Quantum free energy of a curved valley at T = 1/2

With ħ and Boltzmann's constant 1, H = (p_x² + p_y²)/2 + V on the whole plane, and V = x² + (9/2)y² + (1/4)(x² − 4y)². Bound F = −T ln Z, where Z = tr e^(−H/T).

Bounds are rounded outwards (lower ones down, upper ones up), and the gaps between them come from the printed numbers, unless stated otherwise.

Expanded, V = (1/4)x⁴ − 2x²y + x² + (17/2)y².

Take a Gaussian state centred at (0, 1/25) with covariances [8/25, 0; 0, 3/25] in position and [9/10, 0; 0, 21/10] in momentum. By Wick, ⟨x⁴⟩ = 192/625, ⟨x²y⟩ = 8/625, ⟨x²⟩ = 8/25 and ⟨y²⟩ = 76/625, so ⟨H⟩ = 3/2 + 48/625 − 16/625 + 8/25 + 646/625 = 3631/1250. The covariances' product has eigenvalues (n + ½)² = 63/250, 36/125, and those Bose occupations give the entropy S = Σ[(n + 1)ln(n + 1) − n ln n] ≈ 0.1729. Any state has ⟨H⟩ − TS ≥ F (Gibbs–Bogoliubov), so F ≤ 2.8184.

Oscillator states |n,m⟩ of frequencies 17/10 and 41/10 about (0, 1/20) have ⟨H⟩ ≈ 0.12976n² + 1.5092n + 4.1232m + 2.8374, whose lowest values are 2.837, 4.476, 6.375, 6.961, 8.533, 8.600. By Peierls's inequality their Boltzmann factors sum to at most Z, so all those with n, m ≤ 17 together give F ≤ 2.8184.

From below, V = (9/8)x² + (9/2)y² − (1/2)y − 1/64 + P with P = (1/4)(x² − 4y − 1/4)² ≥ 0. Dropping P lowers every level, and leaves a harmonic well with floor −17/576 at (0, 1/18) and ω² = 9/4, 9. The floor plus Σ T ln(2 sinh(ω/2T)), about −0.02951 + 0.72447 + 1.49876, gives F ≥ 2.1937.

Golden–Thompson, tr e^(A+B) ≤ tr e^A e^B, puts F above its classical value: Z ≤ (T/2π) ∫e^(−V/T). The first factor is 0.07958, and interval arithmetic puts the integral at most 0.51744, so F ≥ 1.5949.

Jensen's inequality for paths about their centroid (Feynman–Hibbs) smears V with variance 1/(12T) = 1/6 into (1/4)x⁴ − 2x²y + (5/4)x² + (17/2)y² − (1/3)y + 77/48. The same formula then bounds Z from below, with an integral of at least 0.019346, so F ≤ 3.2382.

Another split, picked for its gap in a larger basis, is V = 2x² + (9/2)y² − 4y − 1 + P with P = (1/4)(x² − 4y − 2)². Now keep P, and let Π project on the harmonic well's states of few quanta. The levels of ΠHΠ bound F from above. Replacing P by the smaller PΠ(ΠPΠ)⁻¹ΠP (Bazley–Fox) bounds it from below, and changes only finitely many harmonic levels, so the rest sum exactly. Gaps are relative to the estimated mean energy above V's minimum, Δ ≈ 2.89.
quanta | states | F ≥ | F ≤ | gap/Δ | time
1 | 3 | 2.671 | 2.981 | 11% | <0.01 s
2 | 6 | 2.792 | 2.824 | 1.1% | <0.01 s
4 | 15 | 2.8001 | 2.8036 | 0.12% | <0.01 s
6 | 28 | 2.80094 | 2.80116 | 0.0076% | <0.01 s
8 | 45 | 2.800985 | 2.801001 | 0.00055% | 0.01 s
12 | 91 | 2.8009881 | 2.8009883 | 6.9×10⁻⁶% | 0.03 s
With 15 states the first levels lie in [2.821, 2.825], [4.40, 4.44], [6.05, 6.11], [7.02, 7.10], [7.70, 7.86], [8.77, 8.96]. With the first split, 45 states would leave an unrounded gap of 0.0010% of Δ.

These are the bounds on F over a range of temperatures, with each simple method's parameters chosen anew.
T | harmonic: F ≥ | classical: F ≥ | 91 states | Gaussian: F ≤ | Peierls: F ≤ | Hibbs: F ≤
1 | 1.915 | 1.834 | [2.583, 2.584] | 2.624 | 2.619 | 2.671
1/2 | 2.193 | 1.594 | [2.800, 2.801] | 2.819 | 2.819 | 3.239
1/4 | 2.219 | 1.139 | [2.821, 2.822] | 2.838 | 2.837 | 4.418
1/8 | 2.222 | 0.741 | [2.822, 2.823] | 2.838 | 2.836 | 7.394